22 + 2 unequal charges on the sphere S² with the logarithmic repulsion −ln r

24 classical particles lie on the unit sphere in ℝ³: 22 of kind A with charge q = 1 and 2 of kind B with charge q = 3. A pair at chord distance r has the energy qq′ times −ln r. Enclose the lowest total energy E₀.

Bounds are rounded outwards (lower ones down, upper ones up). Unless stated otherwise, gaps come from the printed bounds, and shares of the gap are rounded so that they add up.

With t = x·y = 1 − r²/2, two unit charges have f(t) = −½ ln(2 − 2t). The zonal polynomials of S² are P₁ = t, P₂ = (3t² − 1)/2, P₃ = (5t³ − 3t)/2, P₄ = (35t⁴ − 30t² + 3)/8, … By the addition theorem, Σ_ij z_i z_j P_k(t_ij) ≥ 0 for any weights z.

First take z = q. Then any h = Σ c_k P_k ≤ f with c₁, c₂, … ≥ 0 gives E₀ ≥ [784c₀ − 40h(1)]/2, as Σq = 28 and Σq² = 40. That is the Delsarte–Yudin problem for M = 98/5 ≈ 19.6 equal particles. If their low multipoles vanished, a particle's partners would have Σ t^j = M⟨t^j⟩ − 1, with the uniform average ⟨t^j⟩, that is −1, 5.5333, −1, 2.92, −1, 1.8, … The best h of degree m touches f at the nodes t of their Gauss or Radau rule, with weights w, and proves 20 Σ w f. The table uses the unrounded t and w.
m | t (w) | f(t) | lower bound
1 | −0.054 (18.6) | −0.3728 | −138.7
2 | −1 (4.6), 0.258 (14) | −0.6931, −0.1977 | −119.2
3 | −0.607 (9.12), 0.479 (9.48) | −0.5837, −0.02079 | −110.46
4 | −1 (1.99), −0.349 (9.24), 0.573 (7.37) | −0.6931, −0.4963, 0.07860 | −107.78
5 | −0.802 (4.79), −0.112 (7.9), 0.631 (5.91) | −0.6410, −0.3996, 0.1517 | −106.65
6 | −1 (0.96), −0.661 (5.26), −0.011 (6.97), 0.649 (5.41) | −0.6931, −0.6002, −0.3518, 0.1766 | −106.41

A single h touches f at the same t for all pairs, whatever their charges. Instead give pairs of the kinds a and b their own h_ab = c_ab + Σ G_k[a, b] P_k ≤ f. If the matrices G_k are positive semidefinite, each multipole term T_k = ½ Σ_ij q_i q_j G_k[a_i, a_j] P_k(t_ij) is nonnegative, and E is a constant plus Σ_pairs qq′(f − h_ab) + Σ T_k. A certificate of degree 4, checked in interval arithmetic, is
h_AA = −0.23083 + 0.6581 P₁ + 0.2786 P₂ + 0.1277 P₃ + 0.0447 P₄
h_AB = −0.23946 + 0.6242 P₁ + 0.2355 P₂ + 0.0862 P₃ + 0.0212 P₄
h_BB = −0.25205 + 0.5921 P₁ + 0.1991 P₂ + 0.0582 P₃ + 0.0101 P₄
The G_k pass an exact positivity test, with determinants 3.5×10⁻⁵, 9.0×10⁻⁶, 1.7×10⁻⁶, 2.0×10⁻⁶. The constant is qq′c_ab for each pair, less ½q² Σ_k G_k[a, a] for each particle:
E₀ ≥ 231 × (−0.23083) + 132 × (−0.23946) + 9 × (−0.25205) − 11 × 1.1091 − 9 × 0.8595 = −107.1345.

Semidefinite programs give the best certificates. The middle columns are the dual optimum's nearest shell with at least 0.05 partners, as t (partners), and are uncertified.
degree | A around A | A around B | B around B | lower bound | seconds
1 | −0.021 (21) | −0.102 (22) | −0.19 (1) | −138.5 | 0.08
2 | 0.303 (15.94) | 0.185 (16.05) | 0.052 (1) | −118.9 | 0.1
4 | 0.636 (8.24) | 0.439 (9.51) | 0.237 (0.58) | −107.12 | 0.2
6 | 0.732 (5.46) | 0.497 (8.14) | 0.224 (0.46) | −105.258 | 0.3
8 | 0.75 (4.75) | 0.542 (6.84) | 0.293 (0.26) | −104.9724 | 0.4
13 | 0.752 (4.64) | 0.544 (7.16) | −0.758 (0.43) | −104.9634 | 0.7
22 | 0.752 (4.62) | 0.545 (7.12) | −0.301 (0.33) | −104.9604 | 1.5

The best of 800 numerical descents (point group C2v) has its nearest pairs in these ranges (up to four in a row).
pairs | t (partners) | energy of all such pairs
A around A | 0.8 to 0.72 (4.27), 0.65 to 0.61 (0.55), 0.52 (0.18), 0.44 (0.36) | −55.60324
A around B | 0.56 to 0.49 (6), 0.04 (1), −0.06 to −0.15 (6), −0.52 to −0.56 (3) | −47.89295
B around B | 0.32 (1) | −1.41161
So −104.9604 ≤ E₀ ≤ −104.9078. Relative to the correlation energy (the 33.06 saved over random positions), the gap is 4.5% with a single h of degree 6, and with matrices 102% at degree 1, 42% at 2, 6.7% at 4, 1.1% at 6, 0.20% at 8, 0.17% at 13 and 0.16% at 22.

From unrounded values, the last gap comes from f − h on AA pairs (43%), T₈ (15%), T₆ (10%), f − h on AB pairs (7%) and other terms, each no larger (25% in all). In the degree-22 certificate, the top eigenvectors of G₁, G₂, …, times the charges, weight a B 2.78, 2.34, 1.74, 1, 0.19, −0.63 times as much as an A, against the charge ratio 3.